Three-index conditions on a few orbitals: AlF₂⁺, (12e, 10o)

The model geometry is linear, with these bond lengths in Å: each Al–F 1.61. H is the Coulomb Hamiltonian of 12 electrons in the 10 natural orbitals of a ¹Ag CASSCF/cc-pVTZ solution, with 9 inner orbitals (4 ag, 3 b₁u, 1 b₂u, 1 b₃u) kept full. This finite model is defined by its integrals in double precision, and its lower bounds say nothing about the continuum.

Orbitals (D2h labels; main atomic weights; outer means beyond the valence shells):
1 (b₂u), 2 (b₃u): π(Al–F); F 2p 91%
3 (b₂g), 4 (b₃g): nonbonding π; F 2p 99%
5 (ag): σ(Al–F); F 2p 80%, Al 3s 15%
6 (b₁u): σ(Al–F); F 2p 86%, Al 3p 9%
7 (ag): σ*(Al–F); Al 3s 51%, F 2p 10%, non-valence 35%
8 (b₁u): partly outer Al pσ
9 (b₂u), 10 (b₃u): partly outer F pπ

The determinant Φ with occupations |2222220000⟩ lies at −440.6909 hartree. E is H's lowest singlet eigenvalue, in millihartree (mEh) from there, and −E will be called the correlation energy. On which orbitals must T1 and T2′ be imposed to mend the DQG lower bound?

Energy bounds are rounded outwards (lower ones down, upper ones up). The gaps and percentages that follow come from the printed numbers.

⟨H⟩ is linear in the one- and two-electron density matrices (the moments), so its minimum under conditions that every state obeys is a lower bound, here certified in interval arithmetic. The minimizing moments are called the optimum. With annihilators a, occupations n = a†a and their total N, ⟨B†B⟩ ≥ 0 for any linear combination B of monomials aa (D), a†a† (Q) or a†a (G). For aaa (T1) or a†aa (T2), the three-electron terms cancel in ⟨B†B + BB†⟩ ≥ 0. T2′ is ⟨B†B + CC†⟩ ≥ 0, where C is of type a†aa and B adds single annihilators to it. The moments are spin-invariant, and obey the sum rules ⟨X(N − 12)⟩ = ⟨XS_z⟩ = 0 for X = 1 or a†a.

Full CI (1,844 ¹Ag functions) gives a state Ψ with the leading weights |2222220000⟩ 0.965, |2222111100⟩ 0.0051, |2221211010⟩ 0.0028, |2212211001⟩ 0.0028, |1222121010⟩ 0.0021, |2122121001⟩ 0.0021 and occupations 1.992, 1.992, 1.991, 1.991, 1.982, 1.979, 0.024, 0.016, 0.016, 0.016. Ψ proves E ≤ −111.338 and is numerically exact, so a lower bound's gap to that is its own slack. DQG gives E ≥ −120.40 in 0.4 s, a gap of 9.062 mEh, or 8.1% of the correlation energy.

Restricted to k orbitals, T1 and T2′ are matrices with one row for each operator, or k(2k² − k + 1) spin-adapted rows. The DQG optimum, with (uncertified) occupations 1.990, 1.990, 1.989, 1.989, 1.980, 1.977, 0.035, 0.017, 0.017, 0.017, violates them by over 10⁻⁵ on 1 of the 45 pairs, 34 of the 120 triples and 135 of the 210 quadruples of orbitals. An eigenvalue is the least value of a condition's mean square over B with coefficients of norm 1. Each line below adds the conditions on one of the most violated sets to DQG, or on all sets of a size at once, as separate matrices.
orbitals | rows | lowest eigenvalue | E ≥ | DQG gap closed
{7,8} | 14 | −0.00001 | −120.40 | 0%
{6,7,8} | 48 | −0.0012 | −120.28 | 1.3%
{1,3,9} | 48 | −0.00084 | −120.36 | 0.4%
{2,4,10} | 48 | −0.00084 | −120.36 | 0.4%
{5,6,7,8} | 116 | −0.0016 | −120.10 | 3.3%
{1,2,3,4} | 116 | −0.0015 | −120.25 | 1.7%
{3,4,9,10} | 116 | −0.0014 | −120.29 | 1.2%
{1,6,7,8} | 116 | −0.0012 | −120.28 | 1.3%
all pairs | 630 | – | −120.40 | 0%
all triples | 5760 | – | −119.70 | 7.7%

Now grow the best of those quadruples, 5, 6 [σ(Al–F)], 7 [σ*(Al–F)] and 8 [partly outer Al pσ], by adding each time the orbital that exposes the lowest eigenvalue. The DQG optimum violates T1 on the set. For B = a₈↑a₇↑a₆↑ (braces are anticommutators), {B†, B} = n₆↑n₇↑n₈↑ + (1−n₆↑)(1−n₇↑)(1−n₈↑) = 1 − n₆↑ − n₇↑ − n₈↑ + n₆↑n₇↑ + n₆↑n₈↑ + n₇↑n₈↑ has the mean 0.0002 in Ψ, but −0.0012 in that optimum.
The DQG optimum violates T2′ on the set. Take B₁ = a†₆↓a₈↑a₅↑ and B₂ = a†₈↓a₈↑a₇↑.
rounded mean of | Ψ | DQG
{B₁†, B₁} = n₅↑(1−n₆↓)n₈↑ + (1−n₅↑)n₆↓(1−n₈↑) = n₆↓ − n₅↑n₆↓ + n₅↑n₈↑ − n₆↓n₈↑ | 0.0052 | 0.0063
{B₂†, B₂} = n₇↑n₈↑(1−n₈↓) + (1−n₇↑)(1−n₈↑)n₈↓ | 0.0033 | 0.0000
{B₁†, B₂} = [n₈↑ + (1−n₈↑)]a†₅↑a†₈↓a₇↑a₆↓ = a†₅↑a†₈↓a₇↑a₆↓ | 0.0020 | 0.0022
In the last column B₂ has a mean square of about zero, which by Cauchy–Schwarz leaves no room for such a cross term. For B = B₁ − 2B₂, ⟨B†B + BB†⟩ = 0.0063 + 4×0.0000 − 4×0.0022 = −0.0025, against 0.0104 in Ψ. With 116 rows on {5,6,7,8} (0.6 s), E ≥ −120.10: 3.3% of the DQG gap is closed.

Adding orbital 1, 2, 3, 4, 9 or 10 would expose an eigenvalue of −0.00003, −0.00003, −0.00005, −0.00005, −0.00076 or −0.00076, so 9 [partly outer F pπ] is next. The previous optimum violates T2′ on the enlarged set. Take B₁ = a†₉↑a₇↑a₅↑ and B₂ = a†₉↑a₈↑a₆↑.
rounded mean of | Ψ | optimum
{B₁†, B₁} = n₅↑n₇↑(1−n₉↑) + (1−n₅↑)(1−n₇↑)n₉↑ = n₉↑ + n₅↑n₇↑ − n₅↑n₉↑ − n₇↑n₉↑ | 0.00647 | 0.01040
{B₂†, B₂} = n₆↑n₈↑(1−n₉↑) + (1−n₆↑)(1−n₈↑)n₉↑ | 0.00422 | 0.00196
{B₁†, B₂} = [(1−n₉↑) + n₉↑]a†₅↑a†₇↑a₈↑a₆↑ = a†₅↑a†₇↑a₈↑a₆↑ | 0.00462 | 0.00485
In the last column the cross term's size exceeds the Cauchy–Schwarz limit √(0.01040×0.00196) = 0.00451. For B = B₁ − 2B₂, ⟨B†B + BB†⟩ = 0.01040 + 4×0.00196 − 4×0.00485 = −0.00116, against 0.00487 in Ψ. With 230 rows on {5,6,7,8,9} (0.8 s), E ≥ −120.04: 4.0% of the DQG gap is closed.

Adding orbital 1, 2, 3, 4 or 10 would expose an eigenvalue of −0.0012, −0.00013, −0.00016, −0.0013 or −0.0013, so 4 [nonbonding π] is next. The previous optimum violates T1 on the enlarged set. Take B₁ = a₆↑a₅↑a₄↑, B₂ = a₉↑a₇↑a₅↑ and B₃ = a₈↑a₇↑a₄↑.
rounded mean of | Ψ | optimum
{B₁†, B₁} = n₄↑n₅↑n₆↑ + (1−n₄↑)(1−n₅↑)(1−n₆↑) = 1 − n₄↑ − n₅↑ − n₆↑ + n₄↑n₅↑ + n₄↑n₆↑ + n₅↑n₆↑ | 0.97703 | 0.97521
{B₂†, B₂} = n₅↑n₇↑n₉↑ + (1−n₅↑)(1−n₇↑)(1−n₉↑) | 0.00389 | 0.00481
{B₃†, B₃} = n₄↑n₇↑n₈↑ + (1−n₄↑)(1−n₇↑)(1−n₈↑) | 0.00337 | 0.00265
{B₁†, B₂} = −[n₅↑ + (1−n₅↑)]a†₄↑a†₆↑a₉↑a₇↑ = −a†₄↑a†₆↑a₉↑a₇↑ | −0.02306 | −0.02297
{B₁†, B₃} = [n₄↑ + (1−n₄↑)]a†₅↑a†₆↑a₈↑a₇↑ = a†₅↑a†₆↑a₈↑a₇↑ | 0.00220 | 0.00545
{B₂†, B₃} = [n₇↑ + (1−n₇↑)]a†₅↑a†₉↑a₈↑a₄↑ = a†₅↑a†₉↑a₈↑a₄↑ | 0.00311 | 0.00361
For B = B₁ + 20B₂ − 25B₃, the last column gives ⟨B†B + BB†⟩ = 0.97521 + 400×0.00481 + 625×0.00265 − 40×0.02297 − 50×0.00545 − 1000×0.00361 = −0.24584, against 0.49688 in Ψ.
The previous optimum violates T2′ on the enlarged set. Take B₁ = a†₄↑a₈↑a₇↑, B₂ = a†₄↑a₆↑a₅↑ and B₃ = a†₉↑a₈↑a₆↑.
rounded mean of | Ψ | optimum
{B₁†, B₁} = (1−n₄↑)n₇↑n₈↑ + n₄↑(1−n₇↑)(1−n₈↑) = n₄↑ − n₄↑n₇↑ − n₄↑n₈↑ + n₇↑n₈↑ | 0.97675 | 0.97305
{B₂†, B₂} = (1−n₄↑)n₅↑n₆↑ + n₄↑(1−n₅↑)(1−n₆↑) | 0.00357 | 0.00434
{B₃†, B₃} = n₆↑n₈↑(1−n₉↑) + (1−n₆↑)(1−n₈↑)n₉↑ | 0.00422 | 0.00279
{B₁†, B₂} = [(1−n₄↑) + n₄↑]a†₇↑a†₈↑a₆↑a₅↑ = a†₇↑a†₈↑a₆↑a₅↑ | 0.00220 | 0.00545
{B₁†, B₃} = [n₈↑ + (1−n₈↑)]a†₇↑a†₉↑a₆↑a₄↑ = a†₇↑a†₉↑a₆↑a₄↑ | 0.02306 | 0.02297
{B₂†, B₃} = −[n₆↑ + (1−n₆↑)]a†₅↑a†₉↑a₈↑a₄↑ = −a†₅↑a†₉↑a₈↑a₄↑ | −0.00311 | −0.00361
For B = B₁ − 17B₂ − 22B₃, the last column gives ⟨B†B + BB†⟩ = 0.97305 + 289×0.00434 + 484×0.00279 − 34×0.00545 − 44×0.02297 − 748×0.00361 = −0.31859, against 0.63524 in Ψ. With 402 rows on {4,5,6,7,8,9} (1.1 s), E ≥ −119.83: 6.3% of the DQG gap is closed.

Adding orbital 1, 2, 3 or 10 would expose an eigenvalue of −0.0025, −0.00069, −0.00075 or −0.0018, so 1 [π(Al–F)] is next. The previous optimum violates T1 on the enlarged set. For B = a₉↑a₄↑a₁↑, {B†, B} = n₁↑n₄↑n₉↑ + (1−n₁↑)(1−n₄↑)(1−n₉↑) = 1 − n₁↑ − n₄↑ − n₉↑ + n₁↑n₄↑ + n₁↑n₉↑ + n₄↑n₉↑ has the mean 0.0002 in Ψ, but −0.0005 in that optimum.
The previous optimum violates T2′ on the enlarged set. Take B₁ = a†₅↓a₄↑a₁↑, B₂ = a†₈↓a₉↑a₁↑ and B₃ = a†₇↓a₉↑a₄↑.
rounded mean of | Ψ | optimum
{B₁†, B₁} = n₁↑n₄↑(1−n₅↓) + (1−n₁↑)(1−n₄↑)n₅↓ = n₅↓ + n₁↑n₄↑ − n₁↑n₅↓ − n₄↑n₅↓ | 0.0077 | 0.0097
{B₂†, B₂} = n₁↑(1−n₈↓)n₉↑ + (1−n₁↑)n₈↓(1−n₉↑) | 0.0039 | 0.0019
{B₃†, B₃} = n₄↑(1−n₇↓)n₉↑ + (1−n₄↑)n₇↓(1−n₉↑) | 0.0031 | 0.0018
{B₁†, B₂} = [n₁↑ + (1−n₁↑)]a†₄↑a†₈↓a₉↑a₅↓ = a†₄↑a†₈↓a₉↑a₅↓ | 0.0025 | 0.0027
{B₁†, B₃} = −[n₄↑ + (1−n₄↑)]a†₁↑a†₇↓a₉↑a₅↓ = −a†₁↑a†₇↓a₉↑a₅↓ | 0.0029 | 0.0031
{B₂†, B₃} = −[n₉↑ + (1−n₉↑)]a†₁↑a†₇↓a₈↓a₄↑ = −a†₁↑a†₇↓a₈↓a₄↑ | −0.0008 | −0.0014
For B = B₁ − 2B₂ − 2B₃, the last column gives ⟨B†B + BB†⟩ = 0.0097 + 4×0.0019 + 4×0.0018 − 4×0.0027 − 4×0.0031 − 8×0.0014 = −0.0099, against 0.0077 in Ψ. With 644 rows on {1,4,5,6,7,8,9} (1.8 s), E ≥ −118.07: 26% of the DQG gap is closed.

Adding orbital 2, 3 or 10 would expose an eigenvalue of −0.00027, −0.00049 or −0.0016, so 10 [partly outer F pπ] is next. With 968 rows on {1,4,5,6,7,8,9,10} (2.5 s), E ≥ −117.55: 31% of the DQG gap is closed.

Adding orbital 2 or 3 would expose an eigenvalue of −0.0014 or −0.0011, so 2 [π(Al–F)] is next. With 1,386 rows on {1,2,4,5,6,7,8,9,10} (4.8 s), E ≥ −116.61: 42% of the DQG gap is closed.

Orbital 3 [nonbonding π] comes last. With 1,910 rows on {1,2,3,4,5,6,7,8,9,10} (7.4 s), E ≥ −111.613: 97% of the DQG gap is closed, and 0.275 mEh (0.25% of the correlation energy) is left.

Leaving one orbital out loses part of the full gain, from DQG to T1 and T2′ on all orbitals:
orbital | occupation in Ψ | E ≥ | share of the full gain lost
1 [π(Al–F)] | 1.992 | −116.67 | 58%
2 [π(Al–F)] | 1.992 | −116.67 | 58%
3 [nonbonding π] | 1.991 | −116.61 | 57%
4 [nonbonding π] | 1.991 | −116.61 | 57%
5 [σ(Al–F)] | 1.982 | −116.34 | 54%
6 [σ(Al–F)] | 1.979 | −116.30 | 53%
7 [σ*(Al–F)] | 0.024 | −116.77 | 59%
8 [partly outer Al pσ] | 0.016 | −116.89 | 60%
9 [partly outer F pπ] | 0.016 | −116.28 | 53%
10 [partly outer F pπ] | 0.016 | −116.28 | 53%